Zero-point isotope shift between ⁸⁵Rb³²S and ⁸⁵Rb³⁴S

The ²Π state of ⁸⁵Rb³²S, not rotating and with electron spin ignored, is modelled in cm⁻¹ on the whole line by

H = −0.878209 d²/dx² + V, V = 12730y² + 200y³ + 1300y⁴ − 200y⁵, y = 1 − e⁻ˣ < 1.

Here x = 1.1(r − 3.002) for a bond length r in Å, and the reduced mass 23.2265 u gives the kinetic coefficient K = 0.878209. V was fitted to CCSD(T)/def2-TZVPP energies from 2.72 to 3.48 Å (rms error 0.9 cm⁻¹ about its unrounded minimum) and made to keep a single well outside that range; the rounded numbers define H.

For ⁸⁵Rb³⁴S (reduced mass 24.2621 u) V is the same and K = 0.840724. With E(K) the lowest eigenvalue, bound Δ = E(0.878209) − E(0.840724), and the rms spread of r in ⁸⁵Rb³²S. All claims are about this model, not about experiment.

Bounds, including derived ones and any figure marked "at least", are rounded outwards (lower ones down, upper ones up). Percentages of Δ come from the printed bounds, and ⟨V⟩ is the printed upper bound less the kinetic energy.

Sturm's theorem gives V ≥ 12734(y + 3.5×10⁻⁵)² − 0.027, a Morse curve, so at each K used below

E(K) ≥ 1.000035√(12734K) − K/4 − 0.027.

This is 105.5073 for ⁸⁵Rb³²S and 103.2351 for ⁸⁵Rb³⁴S. The state exp(−px − be⁻ˣ) has kinetic energy Kp/2. For ⁸⁵Rb³²S, p = 120.01 and b = 120.5 give 52.696931 and ⟨V⟩ ≈ 52.887560, so E ≤ 105.584491, with energy variance 0.02429. For ⁸⁵Rb³⁴S, p = 122.71 and b = 123.2 give 51.582621 and ⟨V⟩ ≈ 51.727086, so E ≤ 103.309707, with energy variance 0.02035. From V ≥ 12700y², the next levels are at least 314.8 and 308. Temple's inequality subtracts 0.02429/209.22 and 0.02035/204.69, leaving the lower bounds 105.584374 and 103.309606.

Subtracting gives 2.19 ≤ Δ ≤ 2.35 with the Morse bound. But H is linear in K, so E(K) is concave, and the slope Δ/0.037485 lies between those of chords reaching a distance h further out on either side, to fictitious masses. Errors in E are then multiplied by 0.037485/h, while curvature costs more as h grows. With h = 0.1, the Morse formula gives E(0.978209) ≥ 111.3411 and E(0.740724) ≥ 96.9116, so

(111.3411 − 105.584491)/0.1 ≤ Δ/0.037485 ≤ (103.309707 − 96.9116)/0.1, or 2.15 ≤ Δ ≤ 2.40.

The table repeats this with three grades of bound on E, each also calculated at the fictitious masses. The last multiplies the trial state by a sextic in y (5 ms per mass), which gives [105.5844493, 105.5844494] and [103.3096750, 103.3096751] for the two real ones.

Δ from | Morse | Temple | Temple, 7 functions
subtraction | [2.19, 2.35] | [2.27466, 2.27489] | [2.2747742, 2.2747744]
h = 0.4 | [2.02, 2.68] | [2.03, 2.67] | [2.03, 2.67]
h = 0.1 | [2.15, 2.40] | [2.18, 2.38] | [2.18, 2.38]
h = 0.03 | [2.13, 2.42] | [2.231, 2.322] | [2.231, 2.321]
h = 0.008 | [1.88, 2.66] | [2.244, 2.306] | [2.245, 2.306]
h = 0.002 | [0.8, 3.7] | [2.246, 2.304] | [2.248, 2.302]

With the Morse bound, subtraction (7.0% of Δ) beats the best chords (11%, at h = 0.1). With Temple's, subtraction (0.010% of Δ) beats the best chords (2.5%, at h = 0.002). With 7 functions, subtraction (8.8×10⁻⁶% of Δ) beats the best chords (2.4%, at h = 0.002). The table's best ends give 2.2747742 ≤ Δ ≤ 2.2747744 cm⁻¹. The harmonic rule √12730·(√0.878209 − √0.840724) = 2.28115 is too high by at least 0.0063; less the Morse term 0.037485/4 it is 2.27178, too low by at least 0.0029.

The slope dE/dK is ⟨−d²/dx²⟩. Chords to K = 0.878209 ± 0.0009, with 11 functions, put it between 60.013 and 60.044, so Heisenberg's inequality gives Var x ≥ 1/(4·60.044). In the other direction, the sum rule Σₙ(Eₙ − E₀)|x₀ₙ|² = 0.878209 gives Var x ≤ 0.878209/(E₁ − E₀). From V ≥ 12800y² − 3, E₂ ≥ 521, and Lehmann's method with 10 functions proves E₁ − E₀ ≥ 210.017. Dividing by the scale 1.1 Å⁻¹, the rms spread of r in ⁸⁵Rb³²S lies in [5.866, 5.879] pm. A grid solution has 5.873 pm, with 0.41% of the sum rule beyond n = 1 (both uncertified). The harmonic value 5.85848 pm is too low by at least 0.0075 pm.

Gaps and ratios use the printed bounds unless stated. Intermediate decimals and uncertified values are each rounded from full precision, but the Morse term is subtracted from the harmonic rule as printed.